Ground state of 15 particles with the Yukawa repulsion exp(−2r)/r in a 3D harmonic trap

15 identical classical particles move in 3 dimensions, each with the energy U = ρ²/2 at distance ρ from the centre. Each of the 105 pairs adds v = exp(−2r)/r, with r the straight-line distance. Enclose the lowest energy E₀ over all configurations.

Bounds, including the cost of any other n, are rounded outwards (lower ones down, upper ones up). Gaps come from the printed bounds, and shares of the gap are rounded so that they add up.

The tangent in r² at r = 1.47 gives v ≥ 0.10681 − 0.032787r² (rounded outwards). As Σ_pairs r² ≤ 15 Σρ², each particle is left with U − 0.491805ρ² ≥ 0, and E₀ ≥ 11.21.

The best of 600 numerical descents (point group D6d), with its particles grouped by ρ, and with distances and energies from the unrounded positions:
particles | ρ | nearest r | ΣU | Σv within
1 | 0 | 1.112 | 0 | 0
14 | 1.11 to 1.15 | 1.03 to 1.11 | 9.137 | 4.103
Pairs between rows add 1.248. The total, verified and rounded up, gives E₀ ≤ 14.488.

Let K(x, x′) = Σ_m K_m(ρ, ρ′) P_m(cos γ), with Legendre polynomials of the angle γ at the centre. If each K_m is a positive semidefinite form in a few functions of ρ, then Σ_ij K, with i = j included, is a sum of squares. Subtracting it and sharing the one-body terms among the pairs gives E₀ ≥ 105 min [v − 2K(x, x′) + W(x) + W(x′)] with W = [U − K(x, x)]/14. With functions adapted to the trial configuration above, a semidefinite program picks K at sampled positions, and the minimum is then bounded rigorously on small cells, and far out by the growth of U. Its dual, the relaxed optimum, is a pair distribution that no configuration need have. The table gives its (uncertified) particle count and mean ρ in zones cut midway between the rows above. Gaps are relative to 15a|v′(a)| = 5.68, with a = 1.03 the median nearest distance.
functions for m = 0, 1, … | relaxed optimum | lower bound | gap | seconds
3 1 1 | 0.95 at 0.18, 14.05 at 1.03 | 12.26 | 39% | 5.0
4 2 1 1 1 | 0.08 at 0.38, 14.92 at 1.04 | 13.625 | 15% | 5.4
4 3 2 2 1 1 | 1.02 at 0.04, 13.98 at 1.14 | 14.414 | 1.3% | 5.5
5 3 3 2 2 2 1 1 | 1.01 at 0.01, 13.99 at 1.14 | 14.437 | 0.90% | 6.2
6 4 4 3 3 2 2 1 1 1 1 | 1 at ≈0, 14 at 1.14 | 14.446 | 0.74% | 8.4

A harmonic costs nothing on a thin shell where its own sum vanishes. On the trial's largest row, the unrounded angles give Σ_ij P_m(cos γ) = 0, 0.14, 0, 0.2, 0, 35.34, 44.08, 0.12, 1.46, 2.03 for m = 1 to 10. Of the best kernel's gap of 0.042 (with shares from unrounded values), 27% is the trial's Σ_ij K, led by m = 2 (15%) and m = 4 (8%). Passing from sampled positions to whole cells loses 3%, and the rest is pairs above the minimum.

The number n of particles with ρ < 0.5625 is 1 in the trial and 1 in the best kernel's relaxed optimum. Once n is fixed, pairs with two, one or no particles there can have separate minima. For n = 1 a new kernel gives 14 × 0.137729 + 91 × 0.137557 ≥ 14.445. One more kernel is made for n = 0 and one for n = 2 to 15 together (25 s in all), and each n takes the best bound from any kernel, the earlier ones included:
n | E, at least
0 | 14.622
1 | 14.446
2 | 14.576
3 | 14.721
4 to 15 | 14.858
Every ground state thus has n = 1, and any other n costs at least 0.088 more. In all, 14.446 ≤ E₀ ≤ 14.488, a gap of 0.74% against the tangent's 58%.